7 particles with the Yukawa repulsion exp(−2r)/r in a periodic 3D cell

7 identical classical particles lie in a periodic cell of volume 7, which is a cube. They and their images interact by v(r) = exp(−2r)/r. Enclose e₀, the least value of the energy per particle e.

Bounds, including those on the frustration, are rounded outwards (lower ones down, upper ones up). Gaps come from the printed bounds.

The edges are 1.913, 1.913, 1.913, and the wave exp(2πik·x) with indices (n₁ n₂ n₃) has k² = q/3.659, where q = n₁² + n₂² + n₃². Take Ewald's split v = s + w with s = ∫ exp(−τr²) exp(−1/τ) dτ/√(πτ) over τ > π, and let a hat denote the Fourier transform. Then e = b + ½ Σ s(r) + ½ Σ m ŵ(k). The first sum is over a particle's partners and images, averaged over particles, and the second over k ≠ 0, with m = |Σ exp(2πik·x)|²/49. The constant is b = [ŵ(0) − w(0)]/2 = 0.84012. Both sums are nonnegative, so e₀ ≥ 0.8401.

A Bravais lattice fits if its reciprocal basis has integer indices with determinant ±7. The best found are:
basis | q | first three r (partners) | ½ Σ s | ½ Σ m ŵ | e, at most
(1 −1 −1) (1 0 2) (2 1 0) | 3, 5, 5 | 1.023 (6), 1.252 (6), 1.617 (6) | 0.02670 | 0.02796 | 0.8948
(1 0 1) (1 2 0) (1 −1 −2) | 2, 5, 6 | 0.82 (2), 0.906 (2), 1.159 (2) | 0.0618 | 0.0703 | 0.9723
(1 0 1) (1 −1 −1) (2 2 −1) | 2, 3, 9 | 0.669 (2), 1.127 (2), 1.191 (2) | 0.118 | 0.088 | 1.047
(1 0 0) (0 1 2) (0 3 −1) | 1, 5, 10 | 0.611 (2), 0.864 (2), 0.985 (2) | 0.2097 | 0.2720 | 1.322
None of 304 numerical descents beats the first.

Following Delsarte and Yudin, move a function g(x) = Σ g_k cos(2πk·x)/7 from the first sum to the second. Both stay nonnegative if g lies below s summed over images and g_k ≥ −ŵ(k), and the bound rises by [g₀ − g(0)]/2. Linear programs find g, and Taylor bounds on boxes prove the inequality. Gaps are relative to the 0.0547 between b and the upper bound. Unused waves have g_k = 0, so their ½ Σ m ŵ is dropped, which is listed for the best trial on the same scale. The relaxed (dual) optimum can give an unused wave an impossible m ≤ −0.002, and the first with k² < 5.5 is named.
q up to | waves | lower bound | gap | dropped | violated | seconds
1 | 6 | 0.8560 | 71% | 51% | m(1 1 0) = −0.14 | 0.2
2 | 18 | 0.8613 | 61% | 51% | m(2 2 0) = −0.12 | 0.2
4 | 32 | 0.8723 | 41% | 16% | m(2 2 0) = −0.14 | 0.2
8 | 92 | 0.8854 | 17% | under 0.1% | m(2 2 1) = −0.19 | 0.2
13 | 202 | 0.8877 | 13% | under 0.1% | – | 0.4
17 | 304 | 0.8877 | 13% | under 0.1% | – | 0.1
So 0.8877 ≤ e₀ ≤ 0.8948.

Some waves of the best certificate, with m averaged over those related by symmetry (uncertified; 0 means zero within the solvers' tolerance):
indices | number | q | k | ŵ | ŵ + g_k | m, relaxed | m, trial
(1 0 0) | 6 | 1 | 0.523 | 0.262 | 0.233 | 0 | 0
(1 1 0) | 12 | 2 | 0.739 | 0.0642 | 0.0367 | 0 | 0
(1 1 1) | 8 | 3 | 0.905 | 0.0191 | 0 | 0.16 | 0.25
(2 0 0) | 6 | 4 | 1.046 | 0.00625 | 0 | 0.18 | 0
(2 1 0) | 24 | 5 | 1.169 | 0.00216 | 0 | 0.25 | 0.25
(2 1 1) | 24 | 6 | 1.280 | 0.000770 | 0 | 0.28 | 0.25
(2 2 0) | 12 | 8 | 1.479 | 0.000105 | 0.0023 | 0 | 0
(2 2 1) | 24 | 9 | 1.568 | 3.99×10⁻⁵ | 0.0012 | 0 | 0
(3 0 0) | 6 | 9 | 1.568 | 3.99×10⁻⁵ | 0.00038 | 0 | 0
(3 1 0) | 24 | 10 | 1.653 | 1.53×10⁻⁵ | 0.00013 | 0 | 0.25
Over all waves, and from unrounded values, the trial's ½ Σ (ŵ + g_k) m is 8% of the gap, with 6% from (3 1 0), and its pairs' s − g is the rest.

The infinite fcc crystal has e = 0.8802. This cell provably frustrates it, by between 0.0075 and 0.015 per particle.